Lehmann's and Ritz's bounds from two functions for a hindered plane rotor

(a) A plane rotor has H = −d²/dθ² + V with V = −(1/2) cos θ + (1/5) cos 2θ + (1/20) cos 3θ, on 2π-periodic functions and in units of its rotational constant. E₀ < E₁ < … are its levels among states even in θ. Enclose E₀ and E₁ with 2 × 2 matrices.
(b) As in (a), with V = −(1/2) cos θ + (1/5) cos 2θ + (1/5) cos 3θ.
(c) As in (a), with V = −(1/2) cos θ + (1/5) cos 2θ + (1/2) cos 3θ.

Bounds, including those on roots, are rounded outwards (lower ones down, upper ones up). Percentage gaps come from the rounded numbers as printed.

(a) With c = cos θ ∈ [−1, 1], V = c³/5 + 2c²/5 − 13c/20 − 1/5.

Without V, level n is n². Since
  V + 1/2 = c³/5 + 2c²/5 − 13c/20 + 3/10 = (c − 1/2)²(c/5 + 3/5) + (3/20 − c/10) ≥ 0
min–max gives E₂ ≥ 4 − 1/2 = 7/2.

Put K = H − 7/2, and take χ₁ = 1 and χ₂ = c. Then Kχ₁ = c³/5 + 2c²/5 − 13c/20 − 37/10 and Kχ₂ = c⁴/5 + 2c³/5 − 13c²/20 − 27c/10. Averaging over the normalized measure, ⟨cⁿ⁺²⟩/⟨cⁿ⟩ = (n + 1)/(n + 2) and odd moments vanish, so ⟨c²⟩ = 1/2, ⟨c⁴⟩ = 3/8, ⟨c⁶⟩ = 5/16 and ⟨c⁸⟩ = 35/128. Then
  A₁₁ = (χ₁, Kχ₁) = ⟨c³/5 + 2c²/5 − 13c/20 − 37/10⟩ = 1/5 − 37/10 = −7/2
  A₁₂ = (χ₁, Kχ₂) = ⟨c⁴/5 + 2c³/5 − 13c²/20 − 27c/10⟩ = 3/40 − 13/40 = −1/4
  A₂₂ = (χ₂, Kχ₂) = ⟨c⁵/5 + 2c⁴/5 − 13c³/20 − 27c²/10⟩ = 3/20 − 27/20 = −6/5
  B₁₁ = (Kχ₁, Kχ₁) = ⟨c⁶/25 + 4c⁵/25 − c⁴/10 − 2c³ − 203c²/80 + 481c/100 + 1369/100⟩ = 1/80 − 3/80 − 203/160 + 1369/100 = 9917/800
  B₁₂ = (Kχ₁, Kχ₂) = ⟨c⁷/25 + 4c⁶/25 − c⁵/10 − 9c⁴/5 − 171c³/80 + 104c²/25 + 999c/100⟩ = 1/20 − 27/40 + 52/25 = 291/200
  B₂₂ = (Kχ₂, Kχ₂) = ⟨c⁸/25 + 4c⁷/25 − c⁶/10 − 8c⁵/5 − 139c⁴/80 + 351c³/100 + 729c²/100⟩ = 7/640 − 1/32 − 417/640 + 729/200 = 4757/1600
and the overlaps are S = [[1, 0], [0, 1/2]]. A is negative definite, with determinant 331/80.

Write E = 7/2 − s. Ritz's det(A + sS) = 0 is 40s² − 236s + 331 = 0, with roots of at least 3.60383 and 2.29616. Lehmann's det(B + sA) = 0 is 5296000s² − 31429040s + 44465377 = 0, with roots of at most 3.60639 and 2.32811. The latter is Ritz's method for 1/K on the vectors Kχ, and gives lower bounds on E₀ and E₁, since K has no third negative level.

So −0.10639 ≤ E₀ ≤ −0.10383 and 1.17189 ≤ E₁ ≤ 1.20384, gaps of 0.20% and 2.5% of the numerical spacing. The uncertified numerical values are −0.105610 and 1.180074.

(b) With c = cos θ ∈ [−1, 1], V = 4c³/5 + 2c²/5 − 11c/10 − 1/5.

Without V, level n is n². Since
  V + 3/5 = 4c³/5 + 2c²/5 − 11c/10 + 2/5 = (c − 1/2)²(4c/5 + 6/5) + (1/10)(1 − c) ≥ 0
min–max gives E₂ ≥ 4 − 3/5 = 17/5.

Put K = H − 17/5, and take χ₁ = 1 and χ₂ = c. Then Kχ₁ = 4c³/5 + 2c²/5 − 11c/10 − 18/5 and Kχ₂ = 4c⁴/5 + 2c³/5 − 11c²/10 − 13c/5. Averaging over the normalized measure, ⟨cⁿ⁺²⟩/⟨cⁿ⟩ = (n + 1)/(n + 2) and odd moments vanish, so ⟨c²⟩ = 1/2, ⟨c⁴⟩ = 3/8, ⟨c⁶⟩ = 5/16 and ⟨c⁸⟩ = 35/128. Then
  A₁₁ = (χ₁, Kχ₁) = ⟨4c³/5 + 2c²/5 − 11c/10 − 18/5⟩ = 1/5 − 18/5 = −17/5
  A₁₂ = (χ₁, Kχ₂) = ⟨4c⁴/5 + 2c³/5 − 11c²/10 − 13c/5⟩ = 3/10 − 11/20 = −1/4
  A₂₂ = (χ₂, Kχ₂) = ⟨4c⁵/5 + 2c⁴/5 − 11c³/10 − 13c²/5⟩ = 3/20 − 13/10 = −23/20
  B₁₁ = (Kχ₁, Kχ₁) = ⟨16c⁶/25 + 16c⁵/25 − 8c⁴/5 − 166c³/25 − 167c²/100 + 198c/25 + 324/25⟩ = 1/5 − 3/5 − 167/200 + 324/25 = 469/40
  B₁₂ = (Kχ₁, Kχ₂) = ⟨16c⁷/25 + 16c⁶/25 − 8c⁵/5 − 146c⁴/25 − 127c³/100 + 341c²/50 + 234c/25⟩ = 1/5 − 219/100 + 341/100 = 71/50
  B₂₂ = (Kχ₂, Kχ₂) = ⟨16c⁸/25 + 16c⁷/25 − 8c⁶/5 − 126c⁵/25 − 87c⁴/100 + 143c³/25 + 169c²/25⟩ = 7/40 − 1/2 − 261/800 + 169/50 = 2183/800
and the overlaps are S = [[1, 0], [0, 1/2]]. A is negative definite, with determinant 1539/400.

Write E = 17/5 − s. Ritz's det(A + sS) = 0 is 200s² − 1140s + 1539 = 0, with roots of at least 3.5038 and 2.1961. Lehmann's det(B + sA) = 0 is 205200s² − 1176080s + 1598837 = 0, with roots of at most 3.5143 and 2.2172.

So −0.1143 ≤ E₀ ≤ −0.1038 and 1.1828 ≤ E₁ ≤ 1.2039, gaps of 0.81% and 1.6% of the numerical spacing. The uncertified numerical values are −0.10919 and 1.19090.

(c) With c = cos θ ∈ [−1, 1], V = 2c³ + 2c²/5 − 2c − 1/5.

Without V, level n is n². Since
  V + 7/8 = 2c³ + 2c²/5 − 2c + 27/40 = (c − 1/2)²(2c + 23/10) + (1/10)(1 − c)² ≥ 0
min–max gives E₂ ≥ 4 − 7/8 = 25/8.

Put K = H − 25/8, and take χ₁ = 1 and χ₂ = c. Then Kχ₁ = 2c³ + 2c²/5 − 2c − 133/40 and Kχ₂ = 2c⁴ + 2c³/5 − 2c² − 93c/40. Averaging over the normalized measure, ⟨cⁿ⁺²⟩/⟨cⁿ⟩ = (n + 1)/(n + 2) and odd moments vanish, so ⟨c²⟩ = 1/2, ⟨c⁴⟩ = 3/8, ⟨c⁶⟩ = 5/16 and ⟨c⁸⟩ = 35/128. Then
  A₁₁ = (χ₁, Kχ₁) = ⟨2c³ + 2c²/5 − 2c − 133/40⟩ = 1/5 − 133/40 = −25/8
  A₁₂ = (χ₁, Kχ₂) = ⟨2c⁴ + 2c³/5 − 2c² − 93c/40⟩ = 3/4 − 1 = −1/4
  A₂₂ = (χ₂, Kχ₂) = ⟨2c⁵ + 2c⁴/5 − 2c³ − 93c²/40⟩ = 3/20 − 93/80 = −81/80
  B₁₁ = (Kχ₁, Kχ₁) = ⟨4c⁶ + 8c⁵/5 − 196c⁴/25 − 149c³/10 + 67c²/50 + 133c/10 + 17689/1600⟩ = 5/4 − 147/50 + 67/100 + 17689/1600 = 16057/1600
  B₁₂ = (Kχ₁, Kχ₂) = ⟨4c⁷ + 8c⁶/5 − 196c⁵/25 − 129c⁴/10 + 87c³/50 + 113c²/10 + 12369c/1600⟩ = 1/2 − 387/80 + 113/20 = 21/16
  B₂₂ = (Kχ₂, Kχ₂) = ⟨4c⁸ + 8c⁷/5 − 196c⁶/25 − 109c⁵/10 + 107c⁴/50 + 93c³/10 + 8649c²/1600⟩ = 35/32 − 49/20 + 321/400 + 8649/3200 = 6877/3200
and the overlaps are S = [[1, 0], [0, 1/2]]. A is negative definite, with determinant 397/128.

Write E = 25/8 − s. Ritz's det(A + sS) = 0 is 320s² − 1648s + 1985 = 0, with roots of at least 3.228 and 1.921. Lehmann's det(B + sA) = 0 is 15880000s² − 83049680s + 101603989 = 0, with roots of at most 3.278 and 1.952.

So −0.153 ≤ E₀ ≤ −0.103 and 1.173 ≤ E₁ ≤ 1.204, gaps of 3.8% and 2.3% of the numerical spacing. The uncertified numerical values are −0.1242 and 1.1993.